The order of the levels of a sum of two powers

In the continuum in three dimensions, H = −∇² + V(r) (ħ = 1, mass ½), with V(r) = √r − 15/r. A level's label starts with its number of radial nodes plus one. In what order do the lowest levels come, and how short a proof does each step have?

Bounds are rounded outwards (lower ones down, upper ones up), and each staircase's heights away from the curve that it bounds, sometimes with an extra margin. Gaps between levels come from the printed numbers.

At a fixed energy ε, w = √r times the radial function obeys w″ = Qw in the variable ln r, with Q = (ℓ + ½)² + r²(V − ε). By Sturm's theorem its zeros count the sector's levels below ε, and raising Q can only remove zeros. So a staircase above Q can prove that one level is below ε, and a staircase below Q that the next is above. The table lists consecutive levels from a validated integration, with the running number of states, not counting spin. It then gives the uncertified kinetic energy, the gap to the next level, between the middles of their intervals and relative to the lower one's kinetic energy, a separating ε, and the fewest steps found for the two staircases, with at most 60 each and round radii.

level | E between | states | ⟨T⟩ | gap | ε | steps
1s | −55.83 and −55.82 | 1 | 56.5 | 75% | −26 | 5 + 2
1p | −13.2692 and −13.2691 | 4 | 14.5 | 0.52% | – | none found
2s | −13.1933 and −13.1932 | 5 | 14.5 | 56% | −6.3 | 6 + 3
1d | −5.1013 and −5.1012 | 10 | 6.81 | 1.4% | – | none found
2p | −5.0046 and −5.0045 | 13 | 6.85 | 0.77% | – | none found
3s | −4.9518 and −4.9517 | 14 | 6.88 | 43% | −2.9 | 10 + 3
1f | −2.026 and −2.025 | 21 | 4.21 | 2.5% | – | none found
2d | −1.9214 and −1.9213 | 26 | 4.26 | 1.8% | – | none found
3p | −1.8455 and −1.8454 | 29 | 4.30 | – | – | –

On a step of height ±k², let a be k times its length in ln r. Then y = w′/w becomes k(y + k tanh a)/(k + y tanh a) for +k², and k(y − k tan a)/(k + y tan a) for −k². A finite first step starts w at y = k, and the last step adds a zero if it's entered with y < −k. A wall is an infinitely high step, which starts w at zero or ends the count. Each row gives the radius where a step ends, its height (proved in interval arithmetic), a, the new y and the zeros so far. The proof itself uses unrounded a and y.

For 1s < −26, Q = 0.25 − 15r + 26r² + r^(5/2), and a staircase above Q must give at least one zero:
r | height | a | y | zeros
0.053 | 0.26 | – | 0.5099 | 0
0.12 | −0.47 | 0.5602 | 0.05445 | 0
0.44 | −1.17 | 1.405 | −4.937 | 0
0.86 | 7.27 | 1.807 | 3.241 | 1
∞ | wall | – | – | 1

For 1p > −26, Q = 2.25 − 15r + 26r² + r^(5/2), and a staircase below Q must give no zeros:
r | height | a | y | zeros
2.75 | 0.129 | – | 0.3592 | 0
∞ | 170.165 | – | k ≈ 13.04 | 0

For 2s < −6.3, Q = 0.25 − 15r + 6.3r² + r^(5/2), and a staircase above Q must give at least two zeros:
r | height | a | y | zeros
0.061 | 0.26 | – | 0.5099 | 0
0.135 | −0.64 | 0.6355 | −0.05454 | 0
0.58 | −1.65 | 1.873 | 3.584 | 1
1.4 | −6.07 | 2.171 | −6.384 | 1
2.35 | 8.26 | 1.489 | 3.766 | 2
∞ | wall | – | – | 2

For 1d > −6.3, Q = 6.25 − 15r + 6.3r² + r^(5/2), and a staircase below Q must give no zeros:
r | height | a | y | zeros
0.47 | 0.74 | – | 0.8602 | 0
1.85 | −1.46 | 1.656 | −2.044 | 0
∞ | 4.71 | – | k ≈ 2.170 | 0

For 3s < −2.9, Q = 0.25 − 15r + 2.9r² + r^(5/2), and a staircase above Q must give at least three zeros:
r | height | a | y | zeros
0.051 | 0.3 | – | 0.5477 | 0
0.099 | −0.5 | 0.4690 | 0.1360 | 0
0.17 | −1.2 | 0.5923 | −0.5547 | 0
0.49 | −2.2 | 1.570 | 3.974 | 1
0.68 | −6.2 | 0.8159 | 0.4920 | 1
0.95 | −8.2 | 0.9575 | −2.875 | 1
2.35 | −10.5 | 2.935 | −1.851 | 2
2.95 | −3.8 | 0.4433 | −5.054 | 2
4 | 18.7 | 1.317 | 108.3 | 3
∞ | wall | – | – | 3

For 1f > −2.9, Q = 12.25 − 15r + 2.9r² + r^(5/2), and a staircase below Q must give no zeros:
r | height | a | y | zeros
0.93 | 1.64 | – | 1.281 | 0
2.75 | −1.11 | 1.142 | −0.2801 | 0
∞ | 5.47 | – | k ≈ 2.339 | 0